Building the Kantorovich potential of four electrons on 13 sites of a simple cubic lattice

A finite lattice model has four electrons, at most one per site. The sites are A (1,1,0), B (2,1,0), C (0,2,0), D (1,2,0), E (2,2,0), F (1,3,0), G (1,0,1), H (1,1,1), J (0,2,1), K (1,2,1), L (0,3,1), M (1,3,1), P (0,3,2). The Coulomb pair energy 60/r is rounded to w = 60, 42, 35, 30, 27, 24, 20, 19, 18, 17 at squared distances r² = 1, 2, 3, 4, 5, 6, 9, 10, 11, 12. The mean occupations are ρ = A 0.2, B 0.2, C 0.4, D 0.2, E 0.4, F 0.4, G 0.4, H 0.2, J 0.2, K 0.4, L 0.4, M 0.2, P 0.4. A plan is a mixture of configurations (lists of occupied sites) with these means, and V is the least mean repulsion of any plan. No quantum state with these occupations has less.

The pair energies are
   B  C  D  E  F  G  H  J  K  L  M  P
A 60 42 60 42 30 42 60 35 42 24 27 20
B    27 42 60 27 35 42 24 35 20 24 17
C       60 30 42 24 35 60 42 42 35 27
D          60 60 27 42 42 60 35 42 24
E             42 24 35 27 42 24 35 20
F                19 27 35 42 42 60 27
G                   60 27 30 19 20 18
H                      42 60 27 30 24
J                         60 60 42 42
K                            42 60 35
L                               60 60
M                                  42

Given any potential u on the sites, call a configuration's repulsion minus its sum of u its net energy. If c is the lowest of the 715 net energies, averaging gives V ≥ c + Σ u_i ρ_i. Start from u = 0. The lowest configurations are BFGP, CEGP, so V ≥ c = 27 + 35 + 17 + 19 + 27 + 18 = 143.

If every lowest configuration has at most k electrons in a set S, but ρ(S) > k, raising u on S by δ gains δ(ρ(S) − k), until a fuller configuration ties. Each step scans many sets for an S with a large gain. It lists the configurations that are lowest, then one that ties with them soonest and its present net energy.
1. S = ACDHJKLM has ρ = 2.2 but gets at most 1 from BFGP, CEGP. CEGL has 2 there, at 163, so δ = 20. Now u = (20, 0, 20, 20, 0, 0, 0, 20, 20, 20, 20, 20, 0), c = 123, V ≥ 167.
2. S = DFHJK has ρ = 1.4 but gets none from CEGL, CEGP. CEHP has 1 there, at 171 − 20 − 20 = 131, so δ = 8. Now u = (20, 0, 20, 28, 0, 8, 0, 28, 28, 28, 20, 20, 0), c = 123, V ≥ 178.2.
3. S = DEFK has ρ = 1.4 but gets 1 from CEGL, CEGP, CEHP. EGKL has 2 there, at 181 − 28 − 20 = 133, so δ = 10. Now u = (20, 0, 20, 38, 10, 18, 0, 28, 28, 38, 20, 20, 0), c = 113, V ≥ 182.2.
4. S = ABCDEFJKLMP has ρ = 3.4 but gets 3 from CEGL, CEGP, CEHP, EGKL. AFKP has 4 there, at 196 − 20 − 18 − 38 = 120, so δ = 7. Now u = (27, 7, 27, 45, 17, 25, 0, 28, 35, 45, 27, 27, 7), c = 92, V ≥ 185.
5. S = B has ρ = 0.2 but gets none from AFKP, CEGL, CEGP, CEHP, EGKL. BCKP has 1 there, at 183 − 7 − 27 − 45 − 7 = 97, so δ = 5. Now u = (27, 12, 27, 45, 17, 25, 0, 28, 35, 45, 27, 27, 7), c = 92, V ≥ 186.
6. S = CDFHJKLM has ρ = 2.4 but gets at most 2 from AFKP, BCKP, BDJP, BFHP, CEGL, CEGP, CEHP, EGKL. BFHL has 3 there, at 185 − 12 − 25 − 28 − 27 = 93, so δ = 1. Now u = (27, 12, 28, 46, 17, 26, 0, 29, 36, 46, 28, 28, 7), c = 90, V ≥ 186.4.

No set is short now, yet the lowest configurations still can't be mixed into ρ. Maximizing over all potentials at once, a linear program, gives u = (25, 12, 28, 51, 24, 32, −4, 26, 35, 46, 30, 33, 8), c = 85 and V ≥ 187. Its lowest configurations do yield a plan, which attains that bound:
probability | configuration | repulsion | sum of u
0.2 | AFKP | 30 + 42 + 20 + 42 + 27 + 35 = 196 | 111
0.2 | BFKP | 27 + 35 + 17 + 42 + 27 + 35 = 183 | 98
0.2 | CEGL | 30 + 24 + 42 + 24 + 24 + 19 = 163 | 78
0.2 | CEHL | 30 + 35 + 42 + 35 + 24 + 27 = 193 | 108
0.2 | DGJM | 27 + 42 + 42 + 27 + 20 + 42 = 200 | 115
Hence V = 0.2·196 + 0.2·183 + 0.2·163 + 0.2·193 + 0.2·200 = 187, which is 82.84 below the mean field, Σ_{i<j} w_ij ρ_i ρ_j = 269.84. Relative to that 82.84, the gap was 53% initially, 24% after step 1, 5.8% after step 3, 1.2% after step 5 and 0.72% after step 6.

Other starting points would have given:
trial potential | u, rounded | lowest | V ≥ | gap
the Hartree potential Σ_{j≠i} w_ij ρ_j | 145, 127, 135, 176, 125, 133, 96, 150, 161, 157, 137, 158, 109 | BDJM | 134.2 | 64%
the Fermi–Amaldi potential, 3/4 of Σ_{j≠i} w_ij ρ_j | 109, 95, 101, 132, 93, 100, 72, 113, 121, 117, 103, 118, 81 | BDJM | 154.4 | 39%
the potential of ρ less the one unit of charge nearest the site (its own first) | 101, 82, 102, 128, 92, 101, 68, 102, 113, 121, 101, 110, 76 | DGJM | 172.6 | 17%